Weighted cluster bounds for the ionic Hubbard model on a chain with four-rings, pentagons and four sites per cell at n = 1/4

Spin-½ electrons move on an infinite one-dimensional lattice with sites A, B, C and D in each cell. Each cell's bonds, with the far end's cell offset in brackets, are of five types:
  α: A–C
  β: A–D
  γ: B–D
  δ: A–A(1)
  ζ: B–D(1), D–B(1)
Coordination numbers are 4 for A and D, 3 for B, and 1 for C.

  H = −Σ_bonds t T_ij + Σ_sites [U d_i + ε n_i],

with T_ij = Σ_σ (c†_iσ c_jσ + h.c.), n_i = n_i↑ + n_i↓ and d_i = n_i↑ n_i↓. Here t = 1 and U = 2; ε = 1 on A; ε = −1 on B, C and D. There are n = 1/4 electrons per site, or 1 per cell, and e is the ground-state energy per site. How well do clusters of 2 to 8 sites, and stars, bound e from below?

Bounds are rounded outwards (lower ones down, upper ones up), and levels are rounded down unless marked “about”; a tiny safety margin can shift even round values. Unless stated otherwise, gaps and percentages come from the printed numbers.

Single bonds. Sharing each site's terms equally among its bonds writes H − μ Σ n_i, with μ = −4, as a sum of two-site operators h.
  α, 1 per cell (1 = A, 2 = C): h = −T_12 + 0.5 d_1 + 2 d_2 + 1.25 n_1 + 3 n_2. With N = 0 to 4 electrons the lowest levels are 0, 2.125 − 0.125√113 ≥ 0.7962, 1.9722, 7.625 − 0.125√233 ≥ 5.7169 and 11.
  β, 1 per cell (1 = A, 2 = D): h = −T_12 + 0.5(d_1 + d_2) + 1.25 n_1 + 0.75 n_2. The levels are 0, 1 − 0.25√17 ≥ −0.0308, 0.1863, 3.5 − 0.25√17 ≥ 2.4692 and 5.
  γ, 1 per cell (1 = B, 2 = D): h = −T_12 + (2/3) d_1 + 0.5 d_2 + n_1 + 0.75 n_2. The levels are 0, 0.875 − 0.125√65 ≥ −0.1328, 0, 77/24 − (1/24)√601 ≥ 2.1868 and 14/3.
  δ, 1 per cell (1 = A, 2 = A): h = −T_12 + 0.5(d_1 + d_2) + 1.25(n_1 + n_2). The levels are 0, 0.25, 2.75 − 0.25√65 ≥ 0.7344, 3.25 and 6.
  ζ, 2 per cell (1 = B, 2 = D): the same h as γ.
A cell has ⟨Σ n_i⟩ = 1, so e ≥ [0 − 0.0308 − 0.1328 + 0 + 2 × (−0.1328) − 4]/4 = −1.1073.

Stars. Give each site its own terms, with μ = −2.5, and half of each of its bonds. Its neighbours then enter through a single orbital 2, with hopping ½√(Σt²).
  A: Σt² = 4 × 1², so h = −T_12 + 2 d_1 + 3.5 n_1, with lowest level −0.5244 at N = 2.
  B: Σt² = 3 × 1², so h = −√0.75 T_12 + 2 d_1 + 1.5 n_1, with lowest level −0.7530 at N = 2.
  C: Σt² = 1², so h = −0.5 T_12 + 2 d_1 + 1.5 n_1, with lowest level −0.2942 at N = 2.
  D: Σt² = 4 × 1², so h = −T_12 + 2 d_1 + 1.5 n_1, with lowest level −0.9474 at N = 2.
So e ≥ [−0.5244 − 0.7530 − 0.2942 − 0.9474 − 2.5]/4 ≥ −1.2548.

Upper bounds come from trial states. Uncorrelated sites, filled at random so as to minimize just the on-site terms, have energy −0.25. A Hartree–Fock state with no appreciable local spins and about equal densities on equivalent sites gives e ≤ −0.8139. Matrix-product states of bond dimension 16, 40 and 100 give e ≤ −0.8186, −0.8231 and −0.8242. A gap is the distance from a lower bound to −0.8242, relative to the energy −0.25 + 0.8242 = 0.5742 gained over the uncorrelated sites.

Anderson's clusters. Averaging a ground state over the lattice's symmetries keeps its energy and gives equivalent terms equal means. So if a cluster operator h has the same total coefficient, for each type of term, as one cell of H − μ Σ n_i, then 4e − μ = ⟨h⟩, which is at least the lowest level λ of h over all sectors of particle number and Sᶻ. Each bound has its own best μ, and a cluster's means refer to a mixture of the lowest states of h with the right density. Several clusters (I, II, …) may share h, and then their λ add. In equal sharing, each of them counts once for every symmetric copy that it has per cell. The table gives the lower bound on e when each total is shared equally, and when the shares are optimized. Sites are named by position, so B1 is site B of cell 1.
row | sites | shape | bonds | largest sector | equal weights | optimized | gap | seconds
(a) | A0 B0 D0; A0 C0 A1; A0 D0 B1 | path; path; path | 1β 1γ; 1α 1δ; 1β 1ζ | 9 | −1.0485 | −1.0449 | 38% | 0.2
(b) | A0 C0 D0; B0 D0 D1; A0 C0 A1 | path; path; path | 1α 1β; 1γ 1ζ; 1α 1δ | 9 | −1.1603 | −1.0091 | 32% | 0.2
(c) | A0 B0 C0 D0; A0 B0 A1 D1 | path; path | 1α 1β 1γ; 1β 1δ 1ζ | 36 | −1.0503 | −1.0383 | 37% | 0.2
(d) | A0 C0 D0 A1; D0 B1 D1 D2 | star; star | 1α 1β 1δ; 1γ 2ζ | 36 | −1.0658 | −1.0010 | 31% | 0.1
(e) | A0 B0 D0 A1 D1; A0 B0 C0 D0 A1 | 5-ring; tree | 2β 1γ 1δ 1ζ; 1α 1β 1γ 1δ | 100 | −1.2985 | −1.0042 | 31% | 0.5
(f) | A0 B0 C0 D0 B1; A0 A1 C1 D1 A2 | tree; star | 1α 1β 1γ 1ζ; 1α 1β 2δ | 100 | −1.1817 | −1.0068 | 32% | 0.4
(g) | A0 B0 C0 D0 A1 D1 | 5-ring, one dangling site | 1α 2β 1γ 1δ 1ζ | 400 | −1.0302 | −1.0040 | 31% | 0.2
(h) | A0 B0 C0 D0 A1 B1 | tree | 1α 1β 1γ 1δ 1ζ | 400 | −1.0577 | −1.0050 | 31% | 0.2
(i) | A0 B0 C0 D0 A1 B1 D1 | 4-ring, two 5-rings, one dangling site | 1α 2β 2γ 1δ 2ζ | 1225 | −1.0015 | −1.0011 | 31% | 0.8
(j) | A0 B0 A1 B1 C1 D1 B2 | tree | 1α 1β 1γ 1δ 2ζ | 1225 | −1.0227 | −0.9996 | 31% | 0.5
(k) | A0 B0 C0 D0 A1 B1 C1 D1 | 4-ring, two 5-rings, two dangling sites | 2α 2β 2γ 1δ 2ζ | 4900 | −1.0011 | −1.0011 | 31% | 3
(l) | A0 D0 A1 B1 C1 D1 A2 D2 | two 5-rings, one dangling site | 1α 3β 1γ 2δ 2ζ | 4900 | −0.9986 | −0.9944 | 30% | 7
With equal weights (c), (d), (e), (f) and (h) each lose to some smaller cluster. At equal size, optimized (j) beats (i) despite having fewer bonds.

Number the sites as listed, from 1. Row (a) has bonds β 13, γ 23 in I, α 12, δ 13 in II and β 12, ζ 23 in III. Its optimized weights, at μ = −4.18, round to
  h on I = −0.47 T_13 − T_23 + 0.29 d_1 + 0.67 d_2 + 0.67 d_3 + 1.33 n_1 + 1.06 n_2 + 1.11 n_3.
  h on II = −T_12 − T_13 + 0.57 d_1 + 0.57 d_3 + 2 d_2 + 1.32 n_1 + n_3 + 3.18 n_2.
  h on III = −0.53 T_12 − 2 T_23 + 0.57 d_1 + 1.33 d_3 + 1.33 d_2 + 1.53 n_1 + 2.12 n_3 + 2.07 n_2.
With 0, 1, 2, … electrons the lowest levels are about 0.000, 0.0003, 0.27, 1.62, 3.19, 5.78, 8.63 on I; 0.000, 0.003, 0.25, 2.31, 4.60, 8.66, 14.14 on II; 0.000, −0.0002, 0.52, 2.19, 4.33, 9.20, 14.67 on III. The proved minima give e ≥ [−0.0001 − 0.0001 − 0.0002 − 4.18]/4 = −1.0451. A separate certificate, not shown, has less rounded coefficients, and its own minima over all particle numbers give −1.0449.

Row (b) has bonds α 12, β 13 in I, γ 12, ζ 13 in II and α 12, δ 13 in III. Its optimized weights, at μ = −3.67, round to
  h on I = −0.43 T_12 − T_13 + 2.02 d_1 + 0.8 d_2 − 0.05 d_3 + 2.46 n_1 + 1.15 n_2 + 0.43 n_3.
  h on II = −T_12 − 2 T_13 + 2 d_1 + 0.95 d_2 + 1.1 d_3 + 2.67 n_1 + 0.66 n_2 + 1.58 n_3.
  h on III = −0.57 T_12 − T_13 − 0.02 d_1 + 1.2 d_2 + 1.21 n_1 + n_3 + 1.52 n_2.
The levels are about 0.000, −0.004, −0.010, 1.09, 2.87, 6.08, 10.85 on I; 0.00, −0.364, −0.363, 0.91, 2.67, 7.80, 13.87 on II; 0.000, −0.002, −0.004, 1.41, 3.16, 5.67, 8.64 on III. The proved minima give e ≥ [−0.0096 − 0.3641 − 0.0043 − 3.67]/4 = −1.0120. A separate certificate with less rounded coefficients gives −1.0091.

Row (d) has bonds α 12, β 13, δ 14 in I and γ 23, ζ 12 24 in II. Its optimized weights, at μ = −3.8, round to
  h on I = −T_12 − T_13 − T_14 + 1.72 d_1 + 0.28 d_4 + 2 d_2 − 0.04 d_3 + 3.81 n_1 + 0.99 n_4 + 2.8 n_2 + 0.41 n_3.
  h on II = −T_23 − 2(T_12 + T_24)/2 + 2 d_2 + 1.36(d_1 + d_4)/2 + 0.68 d_3 + 2.8 n_2 + 1.59(n_1 + n_4)/2 + 0.8 n_3.
The levels are about 0.000, 0.0005, 0.002, 0.81, 1.81, 4.29, 7.81, 13.50, 19.98 on I; 0.00, −0.203, −0.204, 0.73, 1.75, 3.17, 4.60, 8.88, 14.42 on II. The proved minima give e ≥ [−0.0001 − 0.2044 − 3.8]/4 ≥ −1.0012. A separate certificate with less rounded coefficients gives −1.0010.

Row (j) has bonds α 35, β 36, γ 46, δ 13, ζ 26 67. In its certificate, at μ = −3.8, h is the sum over rows of the coefficient times the average of the operators.
operators | equal share | mean at equal shares (uncertified) | optimized coefficient, rounded
d_i on A, total 2:
  d_1 | 1/2 | 0.00008 | 0.15
  d_3 | 1/2 | 0.004 | 1.85
d_i on B, total 2:
  d_2, d_7 | 2/3 | 0.03 | 1.33
  d_4 | 1/3 | 0.03 | 0.67
n_i on A, total 4.8:
  n_1 | 1/2 | 0.03 | 0.99
  n_3 | 1/2 | 0.15 | 3.81
n_i on B, total 2.8:
  n_2, n_7 | 2/3 | 0.41 | 1.87
  n_4 | 1/3 | 0.41 | 0.93
The terms that leave no choice add −T_35 − T_36 − T_46 − T_13 − 2(T_26 + T_67)/2 + 2 d_5 + 2 d_6 + 2.8 n_5 + 2.8 n_6.
The levels are about 0.00, −0.200, −0.198, 0.46, 1.23, 2.29, 3.43, 4.96, 6.51, 8.88, 11.98, 16.24, 21.13, 27.46, 34.40. The proved minimum gives e ≥ [−0.1999 − 3.8]/4 ≥ −1.0000. A separate certificate with less rounded coefficients gives −0.9996. Equal weights let ⟨n_3⟩ exceed ⟨n_1⟩ by 0.12, and the optimum brings both to about 0.08.

Reweighting (j) gains 0.0231, or 12% of its gap at equal weights. By the unrounded bounds of separate runs, reweighting only n_i gives over 99% of that gain and only d_i gives 8%.

The gap 0.1754 of (j) splits among the terms of H by the difference of their uncertified means:
term | coefficient per site | mean in the bound | in the best trial state | part of the gap
T_ij on α bonds | −0.25 | 0.054 | 0.090 | −0.009
T_ij on β bonds | −0.25 | 0.381 | 0.398 | −0.004
T_ij on γ bonds | −0.25 | 0.904 | 0.864 | 0.010
T_ij on δ bonds | −0.25 | 0.152 | 0.099 | 0.013
T_ij on ζ bonds | −0.5 | 0.904 | 0.568 | 0.168
d_i on B | 0.5 | 0.030 | 0.025 | −0.003
d_i on D | 0.5 | 0.043 | 0.036 | −0.004
n_i on B | −0.25 | 0.433 | 0.406 | 0.007
n_i on C | −0.25 | 0.010 | 0.028 | −0.005
Four smaller terms, not listed, make up 0.002.

Result: −0.9944 ≤ e ≤ −0.8242, a gap of 30%. The lower bound comes from row (l), by a separate certificate that is not shown. The best mean-field energy found, −0.8139, is too high by 0.0103 to 0.1805.